Lower bounds from smaller clusters, for charges (−1, −1, −1, +3, −1) of masses (2, 2, 2, 1, 1) in a plane

Five point charges move in a continuous plane, with H = Σ pᵢ²/2mᵢ + Σᵢ<ⱼ qᵢqⱼ/rᵢⱼ and ħ = 1. Particles 1 to 5 have charges −1, −1, −1, +3, −1 and masses 2, 2, 2, 1, 1. E is the bottom of the spectrum, at zero total momentum. No exclusion principle is imposed, as if identical particles were bosons or all had different internal states. Labels such as 14 name groups of particles. Bound E by splitting H.

Bounds are rounded outwards (lower ones down, upper ones up). Gaps, and percentages of them, come from the printed numbers.

If H is split into pieces, E is at least the sum of their ground energies. An attraction −g/r with kinetic energy νk²/2, where the momentum k is conjugate to the separation, has the ground energy −2g²/ν. An isolated pair has ν = 1/mᵢ + 1/mⱼ:
attracting pairs | g | ν | energy alone
14, 24, 34 | 3 | 1.5 | −12
45 | 3 | 2 | −9

Drop the repulsions (12, 13, 15, 23, 25, 35) and divide each particle's kinetic energy equally among its attractions. Rounded down, the pairs get ν₁₄ = ν₂₄ = ν₃₄ = 0.75; ν₄₅ = 1.25, so E ≥ −2[3 × 9/0.75 + 9/1.25] = −86.400. Better, particle 4 gives 0.33 to 14, 0.33 to 24 and 0.34 to 34. Then ν₁₄ = ν₂₄ = 0.83; ν₃₄ = 0.84; ν₄₅ = 1, and E ≥ −2[2 × 9/0.83 + 9/0.84 + 9/1] ≥ −82.803.

At zero total momentum p₁ can be eliminated, and any combination Σcₙpₙ with cⱼ − cᵢ = 1 (and c₁ = 0) is conjugate to the separation of i and j. A semidefinite program picks
k₁₄ = 0.655p₂ + 0.655p₃ + p₄ + 0.647p₅, ν₁₄ = 1.162
k₂₄ = −0.655p₂ + 0.345p₄ − 0.009p₅, ν₂₄ = 1.162
k₃₄ = −0.655p₃ + 0.345p₄ − 0.009p₅, ν₃₄ = 1.162
k₄₅ = −0.195p₄ + 0.805p₅, ν₄₅ = 1.563
To three decimals, Σνk² is 0.997p₂² + 0.997p₃² + 1.498p₄² + 1.499p₅² + 0.997p₂·p₃ + 0.997p₂·p₄ + 0.999p₂·p₅ + 0.997p₃·p₄ + 0.999p₃·p₅ + 0.998p₄·p₅, and twice the kinetic energy is p₂² + p₃² + 1.5p₄² + 1.5p₅² + p₂·p₃ + p₂·p₄ + p₂·p₅ + p₃·p₄ + p₃·p₅ + p₄·p₅. Unrounded, the latter minus the former is positive semidefinite. So E ≥ −2[3 × 9/1.162 + 9/1.563] ≥ −57.988.

A triple can also keep part of a repulsion. Each takes a positive part of the kinetic form, which fixes its three ν (rounded here, with their shares of the isolated values; the rest of each is spent in triples that lack that pair). Its energy is at least inf (hφ)/φ for its Hamiltonian h and any φ > 0 (Barta). Here log φ is a polynomial of 255 terms in compactified distances, and Bernstein expansions verify the infimum. With optimized shares:
124 (and likewise 134, 234): potential −1.14/r₁₄ − 1.14/r₂₄ + 1/r₁₂, with ν₁₄ = 0.5249 (35%), ν₂₄ = 0.5249 (35%), ν₁₂ = 0.2016 (20%). Its pair 14 alone would have −4.952, and the triple is above −6.2581.
145 (and likewise 245, 345): potential −0.72/r₁₄ − 1/r₄₅ + 1/r₁₅, with ν₁₄ = 0.3250 (22%), ν₄₅ = 0.5938 (30%), ν₁₅ = 0.2600 (17%). Its pair 45 alone would have −3.368, and the triple is above −3.5162.
So E ≥ −3 × 6.2581 − 3 × 3.5162 ≥ −29.323.

From above, 300 correlated Gaussians give E ≤ −26.093, in ball arithmetic. Relative to that energy:
pieces | E ≥ | gap | seconds
pairs, equal shares | −86.400 | 231% | –
pairs, tuned shares | −82.803 | 217% | –
pairs, mixed momenta | −57.988 | 122% | 0.02
triples | −29.323 | 12% | 110
Thus −29.323 ≤ E ≤ −26.093, from the row for triples. Triples close 90% of the gap that pairs leave.

The rest is uncertified. The triples' own trial energies add up to −28.984, so up to about 10% of their gap comes from bounding them, and the rest from the splitting. With the repulsions dropped, the best triples would give about −56.5. In the Gaussian state the repulsion is 12.3 (12, 13, 23) and 5.85 (15, 25, 35), or 57% of the pairs' gap of 31.895. Each triple's mean in that state exceeds its bound. The last column is the loss, relative to |E|, of the best splitting without that triple and its copies.
triple | mean | excess, over all copies | loss without it
124 (×3) | −5.6770 | 1.7433 | 62%
145 (×3) | −3.0209 | 1.4859 | 39%

The relaxations' optimal ⟨1/r⟩, beside the Gaussian state's:
pairs | coupling | pairs' optimum | triples' optimum | Gaussians
12, 13, 23 | +1 | dropped | 3.3 | 4.10
14, 24, 34 | −3 | 10.3 | 6.9 | 6.93
15, 25, 35 | +1 | dropped | 2.0 | 1.95
45 | −3 | 7.68 | 4.0 | 2.67